Ground state of 16 particles with the Riesz repulsion 1/r⁶ in a 3D harmonic trap

16 identical classical particles move in 3 dimensions, each with the energy U = ρ²/2 at distance ρ from the centre. Each of the 120 pairs adds v = 1/r⁶, with r the straight-line distance. Enclose the lowest energy E₀ over all configurations.

Bounds, including the cost of any other n, are rounded outwards (lower ones down, upper ones up). Gaps come from the printed bounds.

The tangent in r² at r = 1.77 gives v ≥ 0.13008 − 0.031142r² (rounded outwards). As Σ_pairs r² ≤ 16 Σρ², each particle is left with U − 0.498272ρ² ≥ 0, and E₀ ≥ 15.60.

The best of 600 numerical descents (point group D3h), with its particles grouped by ρ, and with distances and energies from the unrounded positions:
particles | ρ | nearest r | ΣU | Σv within
1 | 0 | 1.434 | 0 | 0
15 | 1.43 to 1.55 | 1.32 to 1.43 | 17.57 | 4.66
Pairs between rows add 1.20. The total, verified and rounded up, gives E₀ ≤ 23.43.

Let K(x, x′) = Σ_m K_m(ρ, ρ′) P_m(cos γ), with Legendre polynomials of the angle γ at the centre. If each K_m is a positive semidefinite form in a few functions of ρ, then Σ_ij K, with i = j included, is a sum of squares. Subtracting it and sharing the one-body terms among the pairs gives E₀ ≥ 120 min [v − 2K(x, x′) + W(x) + W(x′)] with W = [U − K(x, x)]/15. With functions adapted to the trial configuration above, a semidefinite program picks K at sampled positions, and the minimum is then bounded rigorously on small cells, and far out by the growth of U. Its dual, the relaxed optimum, is a pair distribution that no configuration need have. The table gives its (uncertified) particle count and mean ρ in zones cut midway between the rows above. Gaps are relative to 16a|v′(a)| = 13.3, with a = 1.39 the median nearest distance.
functions for m = 0, 1, … | relaxed optimum | lower bound | gap | seconds
3 1 1 | 1.41 at 0.18, 14.59 at 1.27 | 16.94 | 49% | 4.2
4 2 1 1 1 | 0.07 at 0.34, 15.93 at 1.29 | 19.56 | 29% | 5.0
4 3 2 2 1 1 1 | 1.03 at 0.08, 14.97 at 1.49 | 22.78 | 4.9% | 5.8
5 4 3 3 2 2 1 1 | 1.01 at 0.01, 14.99 at 1.52 | 23.15 | 2.1% | 6.6
6 4 4 3 3 2 2 1 1 1 1 0 1 | 1 at 0.02, 15 at 1.52 | 23.21 | 1.7% | 8.7

A harmonic costs nothing on a thin shell where its own sum vanishes. On the trial's largest row, the unrounded angles give Σ_ij P_m(cos γ) = 0, 0.22, 0.15, 0.15, 0.11, 21.14, 60.7, 7.29, 0.18, 0.94, 15.98, 22.82 for m = 1 to 12. Of the best kernel's gap of 0.22 (with shares from unrounded values), 27% is the trial's Σ_ij K, led by m = 2 (13%), m = 3 (7%) and m = 4 (6%). Passing from sampled positions to whole cells loses 5%, and the rest is pairs above the minimum.

The number n of particles with ρ < 0.6875 is 1 in the trial and 1 in the best kernel's relaxed optimum. Once n is fixed, pairs with two, one or no particles there can have separate minima. For n = 1 a new kernel gives 15 × 0.19236 + 105 × 0.1936 ≥ 23.21. One more kernel is made for n = 0 and one for n = 2 to 16 together (25 s in all), and each n takes the best bound from any kernel, the earlier ones included:
n | E, at least
0 | 23.70
1 | 23.21
2 | 23.56
3 | 24.03
4 to 16 | 24.51
Every ground state thus has n = 1, and any other n costs at least 0.13 more. In all, 23.21 ≤ E₀ ≤ 23.43, a gap of 1.7% against the tangent's 59%.